A trapped particle with a non-parabolic dispersion

(a) A particle in two dimensions has the energy K + 4r², with ħ = 1 and K = 4p⁶ + 8p⁴, where p is the size of its momentum. Enclose its lowest level, written 4E₀.
(b) Enclose its lowest level with angular momentum ℓ = 1, written 4E₀. The rest is as in (a).

Bounds are rounded outwards (lower ones down, upper ones up). Gaps and percentages come from the rounded numbers as printed.

(a) In momentum space the trap acts as the kinetic energy and K as the potential. Renaming p as r and dividing by 4 gives H = −∇² + V. Here V = r⁶ + 2r⁴. The ground state has no node, so work among radial states. Here ∇²ψ = ψ″ + ψ′/r, with weight r.

For real W(r), integrating ‖ψ′ + Wψ‖² by parts gives H = A†A + U, with A = d/dr + W and U = V + div W − W², where div W = W′ + W/r (it is enough to treat ψ that vanish near r = 0). As A†A ≥ 0, E₀ ≥ inf U, and a number lies under U if the difference can be written with no negative term.

With W = ar, U = r⁶ + 2r⁴ − a²r² + 2a, and inf U is largest near a = 1.78. For W = 2r,
  div W = 4 and W² = 4r²
  U = r⁶ + 2r⁴ − 4r² + 4
  U − 5/2 = r⁶ + 2r⁴ − 4r² + 3/2 = (r² − 2/3)²(r² + 10/3) + 1/54 ≥ 0
so E₀ ≥ 5/2 = 2.5.

With W = br³ + ar, U = (1 − b²)r⁶ + (2 − 2ab)r⁴ + (4b − a²)r² + 2a, and inf U is largest near a = 1.69 and b = 0.784. For W = 39r³/50 + 169r/100,
  div W = 78r²/25 + 169/50 and W² = 1521r⁶/2500 + 6591r⁴/2500 + 28561r²/10000
  U = 979r⁶/2500 − 1591r⁴/2500 + 2639r²/10000 + 169/50
  U − 169/50 = 979r⁶/2500 − 1591r⁴/2500 + 2639r²/10000 = (979/2500)r²(r² − 1591/1958)² + 523r²/97900 ≥ 0
so E₀ ≥ 169/50 = 3.38.

With W = kr³ + br² + ar, U = (1 − k²)r⁶ − 2bkr⁵ + (−2ak − b² + 2)r⁴ − 2abr³ + (4k − a²)r² + 3br + 2a, and inf U is largest near a = 1.75, b = −0.165 and k = 0.915. For W = 23r³/25 − 9r²/50 + 44r/25,
  div W = 92r²/25 − 27r/50 + 88/25 and W² = 529r⁶/625 − 207r⁵/625 + 8177r⁴/2500 − 396r³/625 + 1936r²/625
  U = 96r⁶/625 + 207r⁵/625 − 3177r⁴/2500 + 396r³/625 + 364r²/625 − 27r/50 + 88/25
  U − 1703/500 = (r − 1)²[(r − 1/2)²(96r²/625 + 197r/250 + 11783/32000) + (289/1280)(r − 53/170)²] + r⁵/250 ≥ 0
so E₀ ≥ 1703/500 = 3.406.

Upper bound. The mean energy of any trial state is at least E₀. The state ψ = e^(−ar²/2) has ⟨rⁿ⁺²⟩/⟨rⁿ⟩ = (n + 2)/(2a), and kinetic energy a. So ⟨H⟩ = a + 6/a³ + 4/a², which has a minimum near a = 2.48, and a = 5/2 gives E₀ ≤ 5/2 + 48/125 + 16/25 = 881/250 = 3.524.

A more flexible state does better. Take ψ = (1 + r²)φ with φ = e^(−7r²/4), so that ψ′/φ = −7r³/2 − 3r/2. Averaging over the normalized φ², ⟨rⁿ⁺²⟩/⟨rⁿ⟩ = (n + 2)/7, so ⟨r²⟩ = 2/7, ⟨r⁴⟩ = 8/49, ⟨r⁶⟩ = 48/343, ⟨r⁸⟩ = 384/2401 and ⟨r¹⁰⟩ = 3840/16807. Then
  norm = ⟨r⁴ + 2r² + 1⟩ = 8/49 + 4/7 + 1 = 85/49
  kinetic = ⟨49r⁶/4 + 21r⁴/2 + 9r²/4⟩ = 12/7 + 12/7 + 9/14 = 57/14
  potential = ⟨r¹⁰ + 4r⁸ + 5r⁶ + 2r⁴⟩ = 3840/16807 + 1536/2401 + 240/343 + 16/49 = 31840/16807
and E₀ ≤ (57/14 + 31840/16807)/(85/49) < 3.440.

So 3.406 ≤ E₀ ≤ 3.440, a gap of 0.99% of the zero-point energy. Numerically (uncertified) E₀ ≈ 3.4219. On the same scale the lower bounds 2.500, 3.380 and 3.406 miss it by 27%, 1.2% and 0.46%, and the upper bounds 3.524 and 3.440 by 3.0% and 0.53%.

(b) Here V = r⁶ + 2r⁴. Writing ψ = re^(iθ)f(r) makes f a radial function in 4 dimensions, with ∇²f = f″ + 3f′/r and weight r³.

For real W(r), integrating ‖f′ + Wf‖² by parts gives H = A†A + U, with A = d/dr + W and U = V + div W − W², where div W = W′ + 3W/r (it is enough to treat f that vanish near r = 0).

With W = ar, U = r⁶ + 2r⁴ − a²r² + 4a, and inf U is largest near a = 2.36. For W = 5r/2,
  div W = 10 and W² = 25r²/4
  U = r⁶ + 2r⁴ − 25r²/4 + 10
  U − 20/3 = r⁶ + 2r⁴ − 25r²/4 + 10/3 = r²(r² − 1)² + 4(r² − 29/32)² + 37/768 ≥ 0
so E₀ ≥ 20/3 > 6.666.

With W = br³ + ar, U = (1 − b²)r⁶ + (2 − 2ab)r⁴ + (6b − a²)r² + 4a, and inf U is largest near a = 1.99 and b = 0.744. For W = 3r³/4 + 199r/100,
  div W = 9r²/2 + 199/25 and W² = 9r⁶/16 + 597r⁴/200 + 39601r²/10000
  U = 7r⁶/16 − 197r⁴/200 + 5399r²/10000 + 199/25
  U − 119/15 = 7r⁶/16 − 197r⁴/200 + 5399r²/10000 + 2/75 = (7/16)r²(r² − 7/6)² + (43/1200)(r² − 4/5)² + 629r²/360000 + 7/1875 ≥ 0
so E₀ ≥ 119/15 > 7.933.

Upper bound. The state f = e^(−ar²/2) has ⟨rⁿ⁺²⟩/⟨rⁿ⟩ = (n + 4)/(2a), and kinetic energy 2a. So ⟨H⟩ = 2a + 24/a³ + 12/a², which has a minimum near a = 2.90, and a = 3 gives E₀ ≤ 6 + 8/9 + 4/3 = 74/9 < 8.223.

A more flexible state does better. Take f = (1 + 3r²/2)φ with φ = e^(−2r²), so that f′/φ = −6r³ − r. Averaging over the normalized φ², ⟨rⁿ⁺²⟩/⟨rⁿ⟩ = (n + 4)/8, so ⟨r²⟩ = 1/2, ⟨r⁴⟩ = 3/8, ⟨r⁶⟩ = 3/8, ⟨r⁸⟩ = 15/32 and ⟨r¹⁰⟩ = 45/64. Then
  norm = ⟨9r⁴/4 + 3r² + 1⟩ = 27/32 + 3/2 + 1 = 107/32
  kinetic = ⟨36r⁶ + 12r⁴ + r²⟩ = 27/2 + 9/2 + 1/2 = 37/2
  potential = ⟨9r¹⁰/4 + 15r⁸/2 + 7r⁶ + 2r⁴⟩ = 405/256 + 225/64 + 21/8 + 3/4 = 2169/256
and E₀ ≤ (37/2 + 2169/256)/(107/32) = 6905/856 < 8.067.

So 7.933 ≤ E₀ ≤ 8.067, a gap of 1.7% of the height above the bottom of the well. Numerically (uncertified) E₀ ≈ 8.0363. On the same scale the lower bounds 6.666 and 7.933 miss it by 17% and 1.3%, and the upper bounds 8.223 and 8.067 by 2.3% and 0.38%.